Extended Bose–Hubbard model on the honeycomb lattice at filling 1/3

Each site of the infinite honeycomb lattice holds any number of bosons, n = b†b. A site has 3 neighbours.
H = −Σ_⟨ij⟩ K_ij + 4 Σ_⟨ij⟩ n_i n_j + Σ u_i, with K_ij = b_i†b_j + h.c. and u = 8n(n − 1).
Bound e, the lowest energy per site at mean density ⟨n⟩ = 1/3.

Bounds and percentage ranges are rounded outwards (lower ends down, upper ends up). Gaps and other percentages come from the printed numbers.

Anderson's bound writes H as a sum of overlapping cluster Hamiltonians h, each at least its lowest level. A chemical potential handles the density: replacing u by v = u + 3n shifts e by 1. Each h conserves N = Σ n, so small N can be diagonalized (levels at or near the minimum are rounded down, to certified floors). For the tail of large N, h is bounded by a sum of one-site floors, since ±K_ij ≤ n_i + n_j, and n_i n_j ≥ 0.
A bond has h = −K₁₂ + 4n₁n₂ + (1/3)(v₁ + v₂). On |1, 1⟩, |2, 0⟩ (symmetrized) it is [6, −2; −2, 22/3]. For N = 0…2 the lowest levels are 0, −0.0001, 4.558. For whole n the floor is (8/3)n² − (8/3)n ≥ 0 on each end, so h ≥ 0 for all N. So e ≥ −1 + 3/2 × (−0.0001) ≥ −1.001.

For the star of bonds around a site, let h be 0.3u + 0.13n at the centre, plus the mean of 0.7u − 0.76n − 1.5K + 6n n_centre over its 3 neighbours. For N = 0…4 the lowest levels are 0, −0.9487, −0.919, −0.943, 2.139. For whole n the floor is 2.4n² − 3.77n ≥ 3n − 4.37 on the centre and (28/15)n² − 2.62n ≥ 3n − 283/75 on each of 3 tips, so h ≥ 3N − 15.69, which is at least −0.69 from N = 5 on. The stars add up to H with u replaced by u − 0.63n, so e ≥ 0.21 − 0.9487 ≥ −0.739.

Trial states bound e from above. The best Gutzwiller product of one-site states that was found has probabilities P(0), P(1), … ≈ 0.394, 0.604, 0.002, <0.001, … with |⟨b⟩| = 0.54 on 1 of 2 sites, and 0.943, 0.057, <0.001, … with |⟨b⟩| = 0.24 on 1 of 2 sites. From its unrounded amplitudes, on-site energy 0.02142, neighbours' interaction 0.21163 and hopping −0.38704 give e ≤ −0.153. Products of clusters of 2 sites, holding 1/3 of the bonds, give −0.234. Those of 4 sites, holding 1/2 of the bonds, give −0.303.

In the table, a cluster's bonds first have equal weights within a class, each with its share of its ends. Then each u, n, K_ij and n_i n_j gets its own weight. The chemical potential is optimized for every entry. Sectors up to the listed N are certified one by one, on symmetric states, which hold the lowest level by Perron–Frobenius. A double star is a bond and every bond that touches it. A ball of radius 2 has the sites within two steps of one, and their bonds. An asterisk means that the tail's floor is reached, so a higher N could do better. Gaps from the reweighted bounds to −0.303 are relative to T = 0.646, the size of the hopping energy in the cluster product.
clusters | sites | N ≤ | states in the largest sector | e ≥ (equal) | e ≥ (reweighted) | gap | seconds
bonds | 2 | 24 | 13 | −1.001 | −1.001 | 108% | 0.06
stars | 4 | 5 | 16 | −0.867 | −0.738 | 67% | 0.08
double stars | 6 | 10 | 538 | −0.743 | −0.633 | 51% | 0.6
hexagons | 6 | 7 | 76 | −0.788 | −0.788 | 75% | 0.04
balls of radius 2 | 10 | 16 | 78242 | −0.767 | −0.599* | 46% | 45

For the balls of radius 2, leaving the weights of n, of u or of the bonds unoptimized gives −0.609, −0.603 or −0.678. With all weights free, also making equivalent sites agree on every P(n) up to n = 4 gives −0.598. Thus −0.598 ≤ e ≤ −0.303, and the Gutzwiller bound is too high by 23% to 69% of T.

With the hopping scaled by s, using reweighted double stars:
s | e ≥ | Gutzwiller e ≤ | its largest |⟨b⟩|
1/4 | −0.135 | −0.007 | 0.47
1/2 | −0.283 | −0.032 | 0.49
3/4 | −0.448 | −0.078 | 0.51
5/4 | −0.835 | −0.284 | 0.58
3/2 | −1.047 | −0.490 | 0.53
2 | −1.492 | −0.926 | 0.54
As e is concave in s, the true hopping energy at s = 1 is at least (−1.492 + 0.303)/1 = −1.189 and at most (−0.303 + 0.135)/0.75 = −0.224.